Testing nine moments of four fermion modes

The c are fermion operators, and n = c†c. Does any state have these means?
  (a) ⟨n₁⟩ = 0.2, ⟨n₃⟩ = 0.55, ⟨n₁n₃⟩ = 0.05, ⟨n₁n₄⟩ = 0, ⟨n₃n₄⟩ = 0.05, ⟨n₁c†₃c₄⟩ = 0.4, ⟨n₃c†₁c₂⟩ = 0.25, ⟨n₄c†₁c₃⟩ = −0.1, ⟨c†₁c†₄c₃c₂⟩ = 0
  (b) ⟨n₁⟩ = 0.94, ⟨n₃⟩ = 0.74, ⟨n₁n₃⟩ = 0.54, ⟨n₁n₄⟩ = 0.24, ⟨n₃n₄⟩ = 0.2, ⟨n₁c†₃c₄⟩ = 0.36, ⟨n₃c†₁c₂⟩ = 0, ⟨n₄c†₁c₃⟩ = −0.2, ⟨c†₁c†₄c₃c₂⟩ = 0.4
  (c) ⟨n₁⟩ = 0.16, ⟨n₃⟩ = 0.64, ⟨n₁n₃⟩ = 0.16, ⟨n₁n₄⟩ = 0, ⟨n₃n₄⟩ = 0.04, ⟨n₁c†₃c₄⟩ = 0, ⟨n₃c†₁c₂⟩ = −0.32, ⟨n₄c†₁c₃⟩ = 0.1, ⟨c†₁c†₄c₃c₂⟩ = −0.1
  (d) ⟨n₁⟩ = 0.6, ⟨n₃⟩ = 0.8, ⟨n₁n₃⟩ = 0.4, ⟨n₁n₄⟩ = 0.1, ⟨n₃n₄⟩ = 0.4, ⟨n₁c†₃c₄⟩ = −0.2, ⟨n₃c†₁c₂⟩ = 0, ⟨n₄c†₁c₃⟩ = 0.2, ⟨c†₁c†₄c₃c₂⟩ = −0.2

(a) For A = x₁·n₁c₂ + x₂·n₃c₁ + x₃·c†₃c₄c₁ + x₄·n₃c₄ with real x, every state has ⟨A†A + AA†⟩ = xᵀMx ≥ 0 (the T2 condition). Here Mᵢⱼ is the real part of ⟨Oᵢ†Oⱼ + OⱼOᵢ†⟩, for the operators O in A. The given means are real, so the adjoint of each operator has the same mean:
  M₁₁ = ⟨n₁⟩; M₁₂ = −⟨n₃c†₁c₂⟩; M₁₃ = −⟨c†₁c†₄c₃c₂⟩; M₁₄ = 0
  M₂₂ = ⟨n₃⟩; M₂₃ = ⟨n₁c†₃c₄⟩; M₂₄ = 0
  M₃₃ = ⟨n₃⟩ − ⟨n₁n₃⟩ + ⟨n₁n₄⟩ − ⟨n₃n₄⟩; M₃₄ = −⟨n₄c†₁c₃⟩
  M₄₄ = ⟨n₃⟩
With the given numbers, M = [[0.2, −0.25, 0, 0], [−0.25, 0.55, 0.4, 0], [0, 0.4, 0.45, 0.1], [0, 0, 0.1, 0.55]]. No principal 2 × 2 minor is negative. Completing squares,
  20xᵀMx = (1/4)(4x₁ − 5x₂)² + (1/11)(2x₃ + 11x₄)² + (1/76)(19x₂ + 32x₃)² − (1011/209)x₃².

The squared forms are independent, so a negative coefficient makes xᵀMx negative for some x, and no state has these means. For example, A = n₁c₂ + n₃c₁ − c†₃c₄c₁ demands ⟨n₁⟩ + 2⟨n₃⟩ − ⟨n₁n₃⟩ + ⟨n₁n₄⟩ − ⟨n₃n₄⟩ − 2⟨n₁c†₃c₄⟩ − 2⟨n₃c†₁c₂⟩ + 2⟨c†₁c†₄c₃c₂⟩ ≥ 0, but 0.2 + 2·0.55 − 0.05 − 0.05 − 2·0.4 − 2·0.25 = −0.1.

(b) With the given numbers, M = [[0.94, 0, −0.4, 0], [0, 0.74, 0.36, 0], [−0.4, 0.36, 0.24, 0.2], [0, 0, 0.2, 0.74]]. Completing squares,
  50xᵀMx = (1/37)(37x₂ + 18x₃)² + (1/37)(10x₃ + 37x₄)² + (20/37)(−37x₁ + x₃)² − 693x₁².

No state has these means: A = n₁c₂ − n₃c₁ + 2c†₃c₄c₁ demands ⟨n₁⟩ + 5⟨n₃⟩ − 4⟨n₁n₃⟩ + 4⟨n₁n₄⟩ − 4⟨n₃n₄⟩ − 4⟨n₁c†₃c₄⟩ + 2⟨n₃c†₁c₂⟩ − 4⟨c†₁c†₄c₃c₂⟩ ≥ 0, but 0.94 + 5·0.74 − 4·0.54 + 4·0.24 − 4·0.2 − 4·0.36 − 4·0.4 = −0.4.

(c) With the given numbers, M = [[0.16, 0.32, 0.1, 0], [0.32, 0.64, 0, 0], [0.1, 0, 0.44, −0.1], [0, 0, −0.1, 0.64]]. Completing squares,
  50xᵀMx = 8(x₁ + 2x₂)² + (1/32)(−5x₃ + 32x₄)² + (1/21728)(160x₁ + 679x₃)² − (800/679)x₁².

No state has these means: A = 4n₁c₂ − 2n₃c₁ − c†₃c₄c₁ demands 16⟨n₁⟩ + 5⟨n₃⟩ − ⟨n₁n₃⟩ + ⟨n₁n₄⟩ − ⟨n₃n₄⟩ + 4⟨n₁c†₃c₄⟩ + 16⟨n₃c†₁c₂⟩ + 8⟨c†₁c†₄c₃c₂⟩ ≥ 0, but 16·0.16 + 5·0.64 − 0.16 − 0.04 + 16·(−0.32) + 8·(−0.1) = −0.36.

(d) With the given numbers, M = [[0.6, 0, 0.2, 0], [0, 0.8, −0.2, 0], [0.2, −0.2, 0.1, −0.2], [0, 0, −0.2, 0.8]]. Completing squares,
  10xᵀMx = (2/3)(3x₁ + x₃)² + (1/2)(4x₂ − x₃)² + (1/2)(−x₃ + 4x₄)² − (2/3)x₃².

No state has these means: A = n₁c₂ − n₃c₁ − n₃c₄ − 3c†₃c₄c₁ demands ⟨n₁⟩ + 11⟨n₃⟩ − 9⟨n₁n₃⟩ + 9⟨n₁n₄⟩ − 9⟨n₃n₄⟩ + 6⟨n₁c†₃c₄⟩ + 2⟨n₃c†₁c₂⟩ − 6⟨n₄c†₁c₃⟩ + 6⟨c†₁c†₄c₃c₂⟩ ≥ 0, but 0.6 + 11·0.8 − 9·0.4 + 9·0.1 − 9·0.4 + 6·(−0.2) − 6·0.2 + 6·(−0.2) = −0.5.